Magnetization steps of spins 1/2 on a polyhedron of 20 triangles and 3 quadrilaterals

All 15 sites have spin s = 1/2. H = Σ J Sᵢ·Sⱼ over 36 bonds:
J = 1 on the path 1–2–…–15, 1–3, 1–4, 1–5, 2–6, 2–7, 3–8, 4–8, 5–9, 6–9, 6–14, 6–15, 7–9, 7–10, 7–15, 9–14, 10–12, 10–14, 10–15, 11–13, 11–15, 12–14, 13–15
Bound the lowest energy E(S) of each total spin. With M the total Sᶻ, which M are provably the ground state's in H − hM?

Bounds on E(S) are rounded outwards (lower ones down, upper ones up), and the largest ε is rounded up. Gaps, steps and percentages come from the printed numbers.

The polarized state has E(15/2) = 36×0.25 = 9. A magnon Σ uᵢS⁻ᵢ lowers this by ε if εuᵢ = Σⱼ J sⱼ(uᵢ − uⱼ). Here Σⱼ J sⱼ is 2 on {1…5,8,11,12,13} and 3 on {6,7,9,10,14,15}, which leads to ε(ε² − 3ε + 1)(ε² − 5ε + 5)(ε⁵ − 14ε⁴ + (153/2)ε³ − (815/4)ε² + (2113/8)ε − 4257/32)² = 0. The largest ε is just under 4.1394 (2-fold). Magnons are bosons whose hard cores and SᶻSᶻ repulsion (J > 0) only raise the energy, so E(15/2 − k) ≥ 9 − 4.1394k, and ε is the saturation field.

For S = 7/2, split H − 3M into solvable pieces, whose minima add up to a lower bound. S(A) sums the spins on the sites A, and a ⊗ b → c gives the sizes of two spins and of their sum. M′ is a piece's own M:
  (1/7) S₆·S(2,5) − (3/14)M′ is least at 1/2 ⊗ 1 → 1/2: (1/7)×(−1) − (3/14)×(1/2) = −1/4; likewise S₇·S(2,8) and S₉·S(5,8)
  (1/2) S(1,2,3)² − (3/2)M′ is least at spin 1/2: (1/2)×(3/4) − (3/2)×(1/2) = −3/8; likewise S(1,4,5)² and S(3,4,8)²
  (3/7) S(2,6,7)² − (15/14)M′ is least at spin 1/2: (3/7)×(3/4) − (15/14)×(1/2) = −3/14; likewise S(5,6,9)² and S(7,8,9)²
  (1/14) S(6,7,15)² is least at spin 1/2: (1/14)×(3/4) = 3/56; likewise S(6,9,14)² and S(7,9,10)²
  (3/7) S(6,14,15)² − (9/14)M′ is least at spin 1/2: (3/7)×(3/4) − (9/14)×(1/2) = 0; likewise S(7,10,15)² and S(9,10,14)²
  (1/2) S(10,11,12)² − (3/2)M′ is least at spin 1/2: (1/2)×(3/4) − (3/2)×(1/2) = −3/8; likewise S(11,13,15)² and S(12,13,14)²
  (1/14) S(10,14,15)² − (3/14)M′ is least at spin 1/2: (1/14)×(3/4) − (3/14)×(1/2) = −3/56
Bonds in several pieces get their full J: 6/7 + 1/7 = 1 on 2–6, 6–7, 6–14, 10–14 (and bonds equivalent by symmetry). The pieces' fields total 2×3/2 = 3 on 1, 3, 4, 11, 12, 13; 3/2 + 15/14 + 2×3/14 = 3 on 2, 5, 8; 2×15/14 + 9/14 + 3/14 = 3 on 6, 7, 9; 3/2 + 2×9/14 + 3/14 = 3 on 10, 14, 15. Subtract the squares' s(s+1) terms, 369/28. The sum is −3×1/4 − 3×3/8 − 3×3/14 + 3×3/56 − 3×3/8 − 3/56 − 369/28 = −117/7, so at M = S, E(S) ≥ −117/7 + 3S.

A moment bound minimizes ⟨H⟩ requiring only ⟨O†O⟩ ≥ 0 for spin polynomials O of a given degree, and that S² acts as S(S+1) in the moments used. From degree 2 it also uses two facts about a sector's lowest state: ⟨[H, Sᵢ·Sⱼ×Sₖ]⟩ = 0, and ⟨[O, [H, O]]⟩ ≥ 0 for O = Σ c Sᵢ·Sⱼ. At S = 7/2 the sizes are 25 (<0.1 s) and 755 (2 s) moments. Certified bounds on E(S), with the pieces retuned for each S:
S | multiplets | magnons ≥ | pieces ≥ | degree 1 ≥ | degree 2 ≥ | trial ≤
13/2 | 14 | 4.860 | 4.500 | −2.540 | 4.795 | 4.861
11/2 | 90 | 0.721 | 0.000 | −5.514 | 1.282 | 1.475
9/2 | 350 | −3.419 | −3.215 | −8.013 | −1.677 | −1.314
7/2 | 910 | −7.558 | −6.215 | −10.043 | −4.073 | −3.648
5/2 | 1638 | −11.697 | −9.000 | −11.610 | −5.924 | −5.562
3/2 | 2002 | −15.837 | −9.000 | −12.715 | −7.217 | −6.759
1/2 | 1430 | −19.976 | −9.000 | −13.359 | −7.859 | −7.462

Relative to the spectrum's width, about 9 + 7.462 = 16.462, the worst gaps to the trial energies are 76% for magnons (at S = 1/2), 21% for pieces (at S = 5/2), 45% for degree 1 (at S = 13/2) and 2.8% for degree 2 (at S = 3/2).

M = S is lowest wherever its trial energy − hS is below the lower bound − hS′ of every other spin S′. That proves these steps below saturation:
  M = 1/2 between h = 0 and −7.217 + 7.462 = 0.245
  M = 11/2 between h = 1.475 + 1.677 = 3.152 and 4.86 − 1.475 = 3.385
  M = 13/2 between h = 4.861 − 1.282 = 3.579 and 9 − 4.861 = 4.139
The widest of these, at 13/15 of the full M, spans 14% of the saturation field. The table leaves M = 3/2, 5/2, 7/2 and 9/2 undecided.